Freezing one spin at a time: a lower bound for an 11-site piece of the triangular lattice in the Hubbard model

The sites, with one orbital each, lie on a triangular grid:

 1           2
   3   4   5   6
 7   8   9
  10  11

The 18 nearest-neighbour bonds are 3–4–5–6, 7–8–9, 10–11, 1–3, 2–5, 2–6, 3–7, 3–8, 4–8, 4–9, 5–9, 7–10, 8–10, 8–11 and 9–11. The Hamiltonian is H = −t Σ hᵢⱼ + U Σ nᵢ↑nᵢ↓, where hᵢⱼ = Σσ (c†ᵢσ cⱼσ + h.c.) hops along a bond. Here t = 1 and U = 8, so energies are in units of t.

We bound E₀, the lowest energy of this finite lattice model with 10 electrons, from below using only 11×11 matrices.

Bounds are rounded outwards (lower ones down, upper ones up), unless marked “about”. Gaps and percentages come from the printed numbers.

The one-electron levels are −3.846, −2.252, −1.294, −1, −0.067, 0.823, 1 (twice), 1.530, 2 and 2.107, so 10 free electrons close a shell below a gap of 0.890. Minimizing the one-body part and the interaction separately gives about −16.92. From above, the best determinant found, which breaks spin symmetry with |n↑ − n↓| up to 0.97, gives −5.647 and a Lanczos vector of spin 0 over 213,444 determinants gives E₀ ≤ −7.205, a correlation energy of 1.558.

Every multiplet has a state with five electrons of each spin. Write H = H↑ + H↓, where H↑ has the up spins' one-body terms and half of the interaction. The down electrons don't move in H↑ (a Falicov–Kimball model), so its minimum is found by freezing them on five sites, raising those by 4, and filling the lowest five levels. H↓ has the same minimum. There are 462 patterns, in 336 symmetry classes, and all were bounded in interval arithmetic in <0.01 s. These are the lowest eight and the highest two. A bond is cut if just one of its ends holds a frozen electron.

frozen on | equivalent patterns | bonds cut | moving electrons there | energy ≥
{2, 5, 8, 9, 10} | 2 | 11 | 0.49 | −4.2421
{2, 3, 5, 9, 10} | 2 | 13 | 0.45 | −4.2257
{2, 3, 8, 9, 10} | 2 | 13 | 0.51 | −4.2244
{2, 6, 8, 9, 10} | 1 | 11 | 0.46 | −4.2219
{2, 3, 6, 9, 10} | 1 | 13 | 0.42 | −4.2151
{2, 4, 5, 7, 11} | 2 | 12 | 0.42 | −4.1478
{2, 3, 5, 8, 10} | 2 | 13 | 0.51 | −4.1381
{1, 2, 4, 7, 8} | 2 | 12 | 0.42 | −4.1376
{3, 7, 8, 10, 11} | 1 | 5 | 0.31 | −2.7414
{2, 4, 5, 6, 9} | 1 | 4 | 0.35 | −2.7403

With {2, 5, 8, 9, 10} frozen, the filled levels are −2.500, −0.810, −0.674, −0.236 and −0.022, and the next is 1.581. Before rounding, the filled levels add up to the table's first energy, so E₀ ≥ 2×(−4.2421) = −8.4842. That closes 87% of the distance from −16.92 to the upper bound and leaves 82% of the correlation energy.

Nothing yet makes the frozen and the moving electrons share one density, as the two spins do at Sᶻ = 0 in any multiplet. Adding Σ wᵢ(nᵢ↑ − nᵢ↓) to H↑ and subtracting it from H↓ leaves H unchanged, and keeps the halves mirror images. A moving electron now pays wᵢ and a frozen one −wᵢ. The table gives mean densities per spin and site for the pattern above, each rounded on its own, and tuned values of w, with w₁ = 0.

equivalent sites | frozen | moving | trial state | w
1 | 0 | 0.80 | 0.49 | 0
2, 6 | 1/2 | 0.47 | 0.48 | −0.1
3 | 0 | 0.47 | 0.46 | −0.02
4 | 0 | 0.76 | 0.44 | −0.07
5 | 1 | 0.11 | 0.46 | −0.05
7 | 0 | 0.77 | 0.46 | −0.1
8 | 1 | 0.13 | 0.38 | −0.04
9 | 1 | 0.10 | 0.42 | −0.1
10 | 1 | 0.09 | 0.47 | −0.09
11 | 0 | 0.84 | 0.45 | −0.02

lowest patterns now | bonds cut | filled levels' sum ≥ | Σw over the pattern | energy ≥
{2, 3, 8, 9, 10} | 13 | −4.4973 | −0.35 | −4.1473
{1, 2, 4, 7, 8} | 12 | −4.4564 | −0.31 | −4.1464
{2, 3, 5, 9, 10} | 13 | −4.5053 | −0.36 | −4.1453
{1, 4, 5, 7, 11} | 13 | −4.3848 | −0.24 | −4.1448
{1, 2, 4, 7, 11} | 13 | −4.4333 | −0.29 | −4.1433
{2, 3, 5, 8, 10} | 13 | −4.4420 | −0.3 | −4.1420

So E₀ ≥ 2×(−4.1473) = −8.2946, and the gap shrinks by 15%, to 70% of the correlation energy. For other U and electron numbers N the same steps give:

U | N | a lowest pattern at w = 0 | bonds cut | E₀ ≥ | with tuned w | E₀ ≤ (determinant)
−4 | 10 | {1, 2, 4, 7, 11} | 13 | −29.953 | −29.414 | −27.444
0.5 | 10 | {2, 5, 6, 8, 10} | 9 | −16.007 | −15.776 | −15.718
2 | 10 | {2, 5, 8, 9, 10} | 11 | −13.650 | −12.946 | −12.165
4 | 10 | {2, 5, 8, 9, 10} | 11 | −11.307 | −10.739 | −8.520
16 | 10 | {2, 3, 6, 9, 10} | 13 | −6.452 | −6.268 | −3.785
8 | 4 | {1, 11} | 4 | −11.723 | −10.665 | −9.256
8 | 6 | {1, 2, 6} | 3 | −13.227 | −12.342 | −9.546
8 | 8 | {1, 2, 7, 11} | 9 | −11.932 | −11.415 | −8.277
8 | 12 | {3, 4, 5, 8, 9, 10} | 9 | −1.010 | −0.005 | 2.899
8 | 14 | {3, 4, 7, 8, 9, 10, 11} | 3 | 12.263 | 13.689 | 16.391
8 | 16 | {3, 4, 5, 7, 8, 9, 10, 11} | 3 | 29.417 | 30.529 | 31.541